A one-dimensional cluster A₂BC with contact forces

The real line holds two bosons A of mass 1, one particle B of mass 1 and one particle C of mass 1. H = Σpᵢ²/2mᵢ + Σgᵢⱼδ(xᵢ − xⱼ) over six pairs (ħ = 1), where g(AA) = −2, g(AB) = −4, g(AC) = −1 and g(BC) = −4. Is A₂BC stable, and where is the bottom E of its spectrum?

Decimal bounds, including those on the margin of stability, are rounded outwards (lower ones down, upper ones up). Percentages come from the printed bounds.

A pair of reduced mass μ has the cusp exp(−κ|x|), with κ = −μg: κ(AA) = 2 × 1/2 = 1, κ(AB) = 4 × 1/2 = 2, κ(AC) = 1 × 1/2 = 1/2 and κ(BC) = 4 × 1/2 = 2. So A₂ is bound at −½ × 1 × 2 = −1, AB is bound at −½ × 2 × 4 = −4, AC is bound at −½ × 1/2 × 1 = −1/4 and BC is bound at −½ × 2 × 4 = −4.

Hall–Post: the internal kinetic energy is the sum of the pairs' relative ones with weights (mᵢ + mⱼ)/4, and each weight divides that pair's energy. That gives E ≥ −1/(1/2) − 2 × 4/(1/2) − 2 × (1/4)/(1/2) − 4/(1/2) = −27.

Barta: E is at least the least Hψ/ψ of any positive ψ. The product ψ of the six cusps cancels every δ, and decays in each gap at the rate a = Σκ of the pairs spanning it. With vᵢ = −∂ᵢ ln ψ/mᵢ, the six orderings up to reflection have
ordering | a | v | Hψ/ψ = −Σ½mv² | probability
AABC | 7/2, 5, 3 | −7/2, −3/2, 2, 3 | −49/8 − 9/8 − 2 − 9/2 = −55/4 | 231/964
AACB | 7/2, 5, 6 | −7/2, −3/2, −1, 6 | −49/8 − 9/8 − 1/2 − 18 = −103/4 | 231/1928
ABAC | 7/2, 11/2, 3 | −7/2, −2, 5/2, 3 | −49/8 − 2 − 25/8 − 9/2 = −63/4 | 105/482
ABCA | 7/2, 11/2, 7/2 | −7/2, −2, 2, 7/2 | −49/8 − 2 − 2 − 49/8 = −65/4 | 45/241
ACAB | 7/2, 11/2, 6 | −7/2, −2, −1/2, 6 | −49/8 − 2 − 1/8 − 18 = −105/4 | 105/964
BAAC | 6, 11/2, 3 | −6, 1/2, 5/2, 3 | −18 − 1/8 − 25/8 − 9/2 = −103/4 | 245/1928
The least value, in ACAB, proves E ≥ −105/4 = −26.2500. The probabilities go as 1/Πa, and averaging gives E ≤ −36587/1928 ≤ −18.9766.

The v need not be a gradient. Squaring ∂ᵢ + mᵢvᵢ proves E ≥ −max Σ½mv² whenever the separation speeds of two neighbours, before and after their exchange, add up to at least −2g: 4 for AA, 8 for AB, 2 for AC and 8 for BC. The optimum rounds to this, with v reversed and negated in mirror images.
ordering | v | Σ½mv²
AABC | −3.94, −1.94, 1.81, 4.05 | 19.4829
AACB | −3.26, −1.26, −0.62, 5.14 | 19.5096
ABAC | −4.3, −1.63, 2.62, 3.31 | 19.4837
ABCA | −4.22, −1.7, 2.3, 3.61 | 19.51025
ACAB | −3.1, −1.7, −0.34, 5.14 | 19.5176
BAAC | −5.15, 0.18, 2.18, 2.78 | 19.51785
In AABC, for instance, AA has 2 × 2 = 4, AB has 3.75 + 4.25 = 8 with ABAC and BC has 2.24 + 5.76 = 8 with AACB. Hence E ≥ −19.51785.

For an upper bound, let the rate in a gap depend freely on the two groups that it separates: a = 3.7 for A–ABC, 5.5 for B–A₂C, 3.4 for C–A₂B, 5.2 for A₂–BC and 5.6 for AB–AC.
ordering | probability, rounded to sum to 1 | v | Σ½mv² | contacts Σga
AABC | 0.2175 | −3.7, −1.5, 1.8, 3.4 | 15.37 | −7.4 − 20.8 − 13.6 = −41.8
AACB | 0.1344 | −3.7, −1.5, −0.3, 5.5 | 23.14 | −7.4 − 5.2 − 22 = −34.6
ABAC | 0.2019 | −3.7, −1.9, 2.2, 3.4 | 16.85 | −14.8 − 22.4 − 3.4 = −40.6
ABCA | 0.1856 | −3.7, −1.9, 1.9, 3.7 | 17.30 | −14.8 − 22.4 − 3.7 = −40.9
ACAB | 0.1248 | −3.7, −1.9, 0.1, 5.5 | 23.78 | −3.7 − 5.6 − 22 = −31.3
BAAC | 0.1358 | −5.5, −0.1, 2.2, 3.4 | 23.33 | −22 − 11.2 − 3.4 = −36.6
The unrounded entries give E ≤ −19.2034, and sums of 3, 8 and 24 such functions, with identical particles told apart and then symmetrized, give −19.2412, −19.2952 and −19.3108 (1.3 s).

Against E ≤ −19.3108, relative gaps are 40% for Hall–Post, 36% for Barta and 0.99% for the unrounded v, whose bound is −19.5022 (10 ms). Uncertified, the optimum's multipliers (and the trial state) give probability 0.190 (0.207) to AABC, 0.188 (0.198) to ABAC and 0.173 (0.181) to ABCA, the trial state's three likeliest orderings, while ⟨δ⟩ is 2.02 (2.06) for AA, 2.65 (2.61) for AB, 1.74 (1.81) for AC and 2.56 (2.50) for BC.

The same bound on the fragments gives thresholds of at least −11.4912 for C + A₂B, at least −9.8386 for A + ABC, −5 for A₂ + BC, −17/4 for AB + AC and at least −1.8832 for B + A₂C. So A₂BC is stable, by at least 7.8196, or about 40% of |E|.